37 particles with the Coulomb repulsion 1/r in a periodic 2D cell

37 identical classical particles lie in a periodic cell of area 37, which is a 1 : √3 rectangle. They and their images interact by v(r) = 1/r, in a uniform neutralizing background. Enclose e₀, the least value of the energy per particle e.

Bounds, including those on the frustration, are rounded outwards (lower ones down, upper ones up) after allowing for numerical error, which can move even a round value. Gaps come from the printed bounds.

The edges are 4.622, 8.005, and the wave exp(2πik·x) with indices (n₁ n₂) has k² = q/64.086, where q = 3n₁² + n₂². Take Ewald's split v = s + w with s = erfc(√π r)/r, and let a hat denote the Fourier transform. Then e = b + ½ Σ s(r) + ½ Σ m ŵ(k). The first sum is over a particle's partners and images, averaged over particles, and the second over k ≠ 0, with m = |Σ exp(2πik·x)|²/1369. The constant is b = [−ŝ(0) − w(0)]/2 = −2. Both sums are nonnegative, so e₀ ≥ −2.0001.

A Bravais lattice fits if its reciprocal basis has integer indices with determinant ±37. The best found are:
basis | q | first three r (partners) | ½ Σ s | ½ Σ m ŵ | e, at most
(1 8) (4 −5) | 67, 73 | 1.022 (2), 1.067 (2), 1.145 (2) | 0.020742 | 0.020742 | −1.95851
(2 −7) (5 1) | 61, 76 | 0.976 (2), 1.089 (2), 1.192 (2) | 0.02303 | 0.02303 | −1.95394
(4 3) (3 −7) | 57, 76 | 0.943 (2), 1.089 (2), 1.268 (2) | 0.026203 | 0.026203 | −1.9475
(3 5) (5 −4) | 52, 91 | 0.901 (2), 1.192 (2), 1.205 (2) | 0.0311 | 0.0311 | −1.9378
None of 304 numerical descents beats the first.

Following Delsarte and Yudin, move a function g(x) = Σ g_k cos(2πk·x)/37 from the first sum to the second. Both stay nonnegative if g lies below s summed over images and g_k ≥ −ŵ(k), and the bound rises by [g₀ − g(0)]/2. Linear programs find g, and Taylor bounds on boxes prove the inequality. Gaps are relative to the 0.0415 between b and the upper bound. Unused waves have g_k = 0, so their ½ Σ m ŵ is dropped, which is listed for the best trial on the same scale. The relaxed (dual) optimum can give an unused wave an impossible m ≤ −0.002, and the first with k² < 5.5 is named.
q up to | waves | lower bound | gap | dropped | violated | seconds
21 | 40 | −1.9947 | 87% | 50% | m(0 5) = −0.45 | 0.1
43 | 78 | −1.9831 | 59% | 50% | m(2 6) = −0.43 | 0.3
67 | 124 | −1.9808 | 54% | 26% | m(3 8) = −0.044 | 0.4
139 | 250 | −1.96061 | 5.1% | under 0.1% | m(0 12) = −0.12 | 0.8
211 | 388 | −1.95999 | 3.6% | under 0.1% | m(8 5) = −0.084 | 1.7
316 | 582 | −1.95995 | 3.5% | under 0.1% | m(9 9) = −0.0064 | 2.8
So −1.95995 ≤ e₀ ≤ −1.95851.

Some waves of the best certificate, with m averaged over those related by symmetry (uncertified; 0 means zero within the solvers' tolerance):
indices | number | q | k | ŵ | ŵ + g_k | m, relaxed | m, trial
(0 1) | 2 | 1 | 0.125 | 6.04 | 6.04 | 0 | 0
(1 0) | 2 | 3 | 0.216 | 2.72 | 2.71 | 0 | 0
(0 2) | 2 | 4 | 0.250 | 2.13 | 2.12 | 0 | 0
(1 7) | 4 | 52 | 0.901 | 0.0266 | 0.00661 | 0 | 0
(4 3) | 4 | 57 | 0.943 | 0.0192 | 0.0018 | 0 | 0
(2 7) | 4 | 61 | 0.976 | 0.0148 | 0 | 0.029 | 0
(3 6) | 4 | 63 | 0.991 | 0.0131 | 4.4×10⁻⁵ | 0 | 0
(0 8) | 2 | 64 | 0.999 | 0.0123 | 0.00051 | 0 | 0
(4 4) | 4 | 64 | 0.999 | 0.0123 | 0 | 0.050 | 0
(1 8) | 4 | 67 | 1.022 | 0.0101 | 0 | 0.12 | 0.50
(4 5) | 4 | 73 | 1.067 | 0.00700 | 0 | 0.18 | 0.50
(5 0) | 2 | 75 | 1.082 | 0.00619 | 0 | 0.24 | 0
(2 8) | 4 | 76 | 1.089 | 0.00582 | 0 | 0.32 | 0
(3 7) | 4 | 76 | 1.089 | 0.00582 | 0 | 0.35 | 0
(5 1) | 4 | 76 | 1.089 | 0.00582 | 0 | 0.24 | 0
(5 2) | 4 | 79 | 1.110 | 0.00485 | 0 | 0.059 | 0
(0 9) | 2 | 81 | 1.124 | 0.00430 | 0 | 0.058 | 0
(1 9) | 4 | 84 | 1.145 | 0.00359 | 0.00052 | 0 | 0
(4 6) | 4 | 84 | 1.145 | 0.00359 | 0.00063 | 0 | 0
(5 3) | 4 | 84 | 1.145 | 0.00359 | 7.7×10⁻⁵ | 0 | 0.50
(6 11) | 4 | 229 | 1.890 | 1.14×10⁻⁶ | 7.9×10⁻⁵ | 0 | 0.50
Over all waves, and from unrounded values, the trial's ½ Σ (ŵ + g_k) m is 16% of the gap, with 6% from (6 11), and its pairs' s − g is the rest.

The infinite triangular crystal has e = −1.960516. This cell provably frustrates it, by between 0.00056 and 0.0021 per particle.